A characteristic polynomial for the spin-1/2 XXZ model on a graph of six sites and seven bonds

The bonds ⟨ij⟩ are 1–2, 1–3, 2–3, 3–4, 4–5, 4–6, 5–6. H = Σ J [Δ SᵢᶻSⱼᶻ − SᵢˣSⱼˣ − SᵢʸSⱼʸ], in the sector whose total Sᶻ is N below its maximum. Enclose the lowest eigenvalue E₀ for
  (a) N = 3; J = 4 on 3–4 and 8 elsewhere; Δ = 1
  (b) N = 3; J = 4; Δ = 1
  (c) N = 3; J = 4; Δ = 4
  (d) N = 3; J = 8 on 1–2, 3–4, 5–6 and 4 elsewhere; Δ = 1

Bounds are rounded outwards (lower ones down, upper ones up). Percentages come from the rounded numbers as printed.

(a) No off-diagonal element is positive, so by Perron–Frobenius some ground state is nonnegative and has every symmetry. Up to the site permutations (1 5 2 6)(3 4) and (1 2), and flipping all spins, the amplitudes (with their weights) are ψ₁ on ↓↓↓↑↑↑ (2), ψ₂ on ↓↓↑↓↑↑ (2), ψ₃ on ↓↓↑↑↓↑ (8), ψ₄ on ↓↑↓↑↓↑ (8). The weight w counts the configurations that share an amplitude. H is symmetric for the squared norm Σ wψ², and ⟨H⟩ = Σ wψ(Hψ)/Σ wψ². On the amplitudes, H acts as
  (Hψ)₁ = 11ψ₁ − 2ψ₂
  (Hψ)₂ = −2ψ₁ − 5ψ₂ − 16ψ₃
  (Hψ)₃ = −4ψ₂ − 7ψ₃ − 8ψ₄
  (Hψ)₄ = −8ψ₃ − 15ψ₄
The sums of the principal minors, size by size, are 11 − 5 − 7 − 15 = −16; −59 − 77 − 165 − 29 + 75 + 41 = −214; −291 + 885 + 451 + 755 = 1800; 8141. So q(x) = det(x − H) = x⁴ + 16x³ − 214x² − 1800x + 8141.

Expand about a whole number just below the spectrum: q(−22 + u) = u⁴ − 72u³ + 1634u² − 11744u + 8053. The roots u are real because H is Hermitian, and positive because the signs alternate. With cₖ the coefficient of uᵏ, Σ 1/u = −c₁/c₀ and Σ 1/u² = (c₁² − 2c₀c₂)/c₀², and each sum exceeds the term of the lowest root. Σ 1/u = 11744/8053 gives E₀ ≥ −21.3143 (Newton's step), and Σ 1/u² = (11744² − 2·8053·1634)/8053² gives E₀ ≥ −22 + 8053/√111604332 ≥ −21.2378. The quotient of the sums is a weighted mean of the roots, so E₀ ≤ −22 + 11744·8053/111604332 ≤ −21.1525. The trial state ψ = (0, 3, 3, 4) has Hψ = (−6, −63, −65, −84) and ⟨H⟩ = (−378 − 1560 − 2688)/(18 + 72 + 128) = −2313/109 ≤ −21.2201.

Hence −21.2378 ≤ E₀ ≤ −21.2201, a gap of 0.11% of the trial energy's depth below the best unsymmetrized configuration (at −5). Numerically (uncertified) E₀ ≈ −21.2357, so the upper bound has 88% of the slack.

(b) Now
  (Hψ)₁ = 5ψ₁ − 2ψ₂
  (Hψ)₂ = −2ψ₁ − 3ψ₂ − 8ψ₃
  (Hψ)₃ = −2ψ₂ − 3ψ₃ − 4ψ₄
  (Hψ)₄ = −4ψ₃ − 9ψ₄
The minors add to 5 − 3 − 3 − 9 = −10; −19 − 15 − 45 − 7 + 27 + 11 = −48; −23 + 171 + 55 + 111 = 314; 511. So q(x) = x⁴ + 10x³ − 48x² − 314x + 511.

Now q(−12 + u) = u⁴ − 38u³ + 456u² − 1754u + 823. Σ 1/u = 1754/823 gives E₀ ≥ −11.5308, and Σ 1/u² = (1754² − 2·823·456)/823² gives E₀ ≥ −12 + 823/√2325940 ≥ −11.4604. Their quotient gives E₀ ≤ −12 + 1754·823/2325940 ≤ −11.3793. The trial state ψ = (1, 5, 5, 8) has Hψ = (−5, −57, −57, −92) and ⟨H⟩ = (−10 − 570 − 2280 − 5888)/(2 + 50 + 200 + 512) = −2187/191 ≤ −11.4502.

Hence −11.4604 ≤ E₀ ≤ −11.4502, a gap of 0.12% of the trial energy's depth below the best unsymmetrized configuration (at −3). Numerically E₀ ≈ −11.4577, so the upper bound has 74% of the slack.

(c) Now
  (Hψ)₁ = 20ψ₁ − 2ψ₂
  (Hψ)₂ = −2ψ₁ − 12ψ₂ − 8ψ₃
  (Hψ)₃ = −2ψ₂ − 6ψ₃ − 4ψ₄
  (Hψ)₄ = −4ψ₃ − 18ψ₄
The minors add to 20 − 12 − 6 − 18 = −16; −244 − 120 − 360 + 56 + 216 + 92 = −360; 1144 + 4392 + 1840 − 816 = 6560; −16688. So q(x) = x⁴ + 16x³ − 360x² − 6560x − 16688.

Now q(−20 + u) = u⁴ − 64u³ + 1080u² − 4960u + 2512. Σ 1/u = 310/157 gives E₀ ≥ −19.4936, and Σ 1/u² = (4960² − 2·2512·1080)/2512² gives E₀ ≥ −20 + 2512/√19175680 ≥ −19.4264. Their quotient gives E₀ ≤ −20 + 4960·2512/19175680 ≤ −19.3502. The trial state ψ = (0, 1, 1, 3) has Hψ = (−2, −20, −20, −58) and ⟨H⟩ = (−40 − 160 − 1392)/(2 + 8 + 72) = −796/41 ≤ −19.4146.

Hence −19.4264 ≤ E₀ ≤ −19.4146, a gap of 0.16% of the trial energy's depth below the best unsymmetrized configuration (at −12). Numerically E₀ ≈ −19.4237, so the upper bound has 77% of the slack.

(d) Now
  (Hψ)₁ = 6ψ₁ − 4ψ₂
  (Hψ)₂ = −4ψ₁ − 2ψ₂ − 8ψ₃
  (Hψ)₃ = −2ψ₂ − 4ψ₃ − 4ψ₄
  (Hψ)₄ = −4ψ₃ − 18ψ₄
The minors add to 6 − 2 − 4 − 18 = −18; −28 − 24 − 108 − 8 + 36 + 56 = −76; 16 + 504 + 336 + 176 = 1032; 160. So q(x) = x⁴ + 18x³ − 76x² − 1032x + 160.

Now q(−20 + u) = u⁴ − 62u³ + 1244u² − 8392u + 6400. Σ 1/u = 1049/800 gives E₀ ≥ −19.2374, and Σ 1/u² = (8392² − 2·6400·1244)/6400² gives E₀ ≥ −20 + 6400/√54502464 ≥ −19.1331. Their quotient gives E₀ ≤ −20 + 8392·6400/54502464 ≤ −19.0145. The trial state ψ = (0, 1, 2, 7) has Hψ = (−4, −18, −38, −134) and ⟨H⟩ = (−36 − 608 − 7504)/(2 + 32 + 392) = −1358/71 ≤ −19.1267.

Hence −19.1331 ≤ E₀ ≤ −19.1267, a gap of 0.049% of the trial energy's depth below the best unsymmetrized configuration (at −6). Numerically E₀ ≈ −19.12995, so the upper bound has 51% of the slack.